Ground-state bootstrap of two coupled Kerr oscillators with one-photon driving

Bosonic modes a and b have, with no cut-off on the number of quanta,
  H = a†²a² − 2a†a − 3(a† + a) + 2b†²b² + b†b − 0.5a†b†ab.
Bound its lowest eigenvalue E₀ on both sides.

Bounds, including derived ones, are rounded outwards (lower ones down, upper ones up). Widths and growth factors come from the printed numbers, and keep two significant digits.

H conserves b†b. Means are taken in a ground state, averaged over all phase rotations that fix H and complex conjugation, so they are real. The equations of motion are
  [a, H] = 2a†a² − 0.5b†ab − 2a − 3
  [b, H] = −0.5a†ab + 4b†b² + b
Stationarity, ⟨[O, H]⟩ = 0, gives
  O = a: 2⟨a†a²⟩ − 0.5⟨b†ab⟩ − 2⟨a⟩ − 3 = 0
  O = a²: 4⟨a†a³⟩ − ⟨b†a²b⟩ − 2⟨a²⟩ − 6⟨a⟩ = 0
No operator lowers the ground energy, so ⟨O†[H, O]⟩ ≥ 0:
  O = a: −2⟨a†²a²⟩ + 0.5⟨a†b†ab⟩ + 2⟨a†a⟩ + 3⟨a⟩ ≥ 0
  O = a†: 2⟨a†²a²⟩ − 0.5⟨a†b†ab⟩ + 2⟨a†a⟩ − 0.5⟨b†b⟩ − 3⟨a⟩ − 2 ≥ 0
  O = b: 0.5⟨a†b†ab⟩ − 4⟨b†²b²⟩ − ⟨b†b⟩ ≥ 0
  O = b†: −0.5⟨a†b†ab⟩ + 4⟨b†²b²⟩ − 0.5⟨a†a⟩ + 9⟨b†b⟩ + 1 ≥ 0
  O = a†a: 3⟨a⟩ ≥ 0
  O = a†b: 2.5⟨a†²b†a²b⟩ − 4.5⟨a†b†²ab²⟩ + 2⟨a†b†ab⟩ − 4.5⟨b†²b²⟩ − 3⟨b†ab⟩ − 3⟨b†b⟩ ≥ 0

For a short certificate, H equals −9.6 + 1.715(b†²)(b²) + v†Gv, where the positive pivots of G's Gaussian elimination show that it is a sum of squares:
  v = (a², b†b, a†a, a, a†, 1), G = [0.179, 0, 0, −0.448, 0, 0.353; 0, 0.285, −0.25, −0.156, 0.156, 0.3575; 0, −0.25, 0.821, 0.828, −0.38, −2.52; −0.448, −0.156, 0.828, 2.029, −0.353, −3.68; 0, 0.156, −0.38, −0.353, 0.19, 1.06; 0.353, 0.3575, −2.52, −3.68, 1.06, 9.41], pivots ≈ 0.18, 0.29, 0.60, 0.028, 0.0015, 0.020
    v†Gv = a†²a² − 0.5a†b†ab + 0.285b†²b² − 2a†a + b†b − 3(a† + a) + 9.6
So E₀ ≥ −9.6.

By themselves, squares O†O with O above degree 2 add nothing, since their leading terms can't cancel. They count in the rows that impose both ⟨O†O⟩ ≥ 0 and ⟨O†[H, O]⟩ ≥ 0. The table has the least and greatest ⟨H⟩ that the constraints allow, for all O up to a degree, from exactly checked semidefinite duals. The width between them is relative to 1.07, the best upper bound's gain over the best coherent state, whose energy is about −8.488.

constraints | free moments | lower | upper | width | seconds
squares only | 13 | −9.5572 | none | — | 0.05
both, degree 2 | 17 | −9.5571 | −8.687 | 0.81 | 0.1
both, degree 3 | 30 | −9.55359336 | −9.5523 | 0.0012 | 0.3
both, degree 4 | 46 | −9.55359261 | −9.55359260 | 9.3×10⁻⁹ | 1

A trial state with 30 oscillator states a mode gives E₀ ≤ −9.55359260. With constraints left out at degree 3, each bound's distance from the opposite end of the best interval, [−9.55359261, −9.55359260], grows by the factor in brackets:

restriction | lower | upper
O above degree 2 only annihilates | −9.5555 (×2500) | −9.260 (×230)
O above degree 2 has at most one creation operator | −9.55441 (×1100) | −9.330 (×170)
no O above degree 2 mixes modes | −9.55424 (×850) | −9.408 (×110)
⟨O†[H, O]⟩ ≥ 0 only to degree 2, stationarity kept | −9.55383 (×310) | −9.338 (×170)
⟨O†O⟩ only to degree 2 | −9.5550 (×1900) | −9.424 (×100)

With ⟨H⟩ at most the trial state's energy, the constraints bound other means, beside uncertified values.

mean of | certified at degree 3 | an optimum with squares only
a†a | [2.54080, 2.54082] | 2.54
b†b | [0.99999, 1.00001] | 1.00
a†²a² | [4.91176, 4.91179] | 4.90
a† + a | [3.03778, 3.03779] | 3.04
a†² + a² | [3.72572, 3.72573] | 3.71
a†b†ab | [2.54079, 2.54082] | 2.53

The best coherent state, rounded to a = 1.4 and b = 0.1, gives E₀ ≤ −8.478. On the Fock states |1, 1⟩, |2, 1⟩, |3, 1⟩, |4, 1⟩, |5, 1⟩,
  H = [−1.5, −3√2, 0, 0, 0; −3√2, −2, −3√3, 0, 0; 0, −3√3, −0.5, −6, 0; 0, 0, −6, 3, −3√5; 0, 0, 0, −3√5, 8.5],
and the vector (0.54, 1, 0.99, 0.6, 0.22) gives E₀ ≤ −9.40. The ratio ⟨a†²a²⟩/⟨a†a⟩² is in [0.7608, 0.7609], so the number distribution is narrower than Poisson's. The variance of a + a† is in [0.5791, 0.5793], below the vacuum's 1.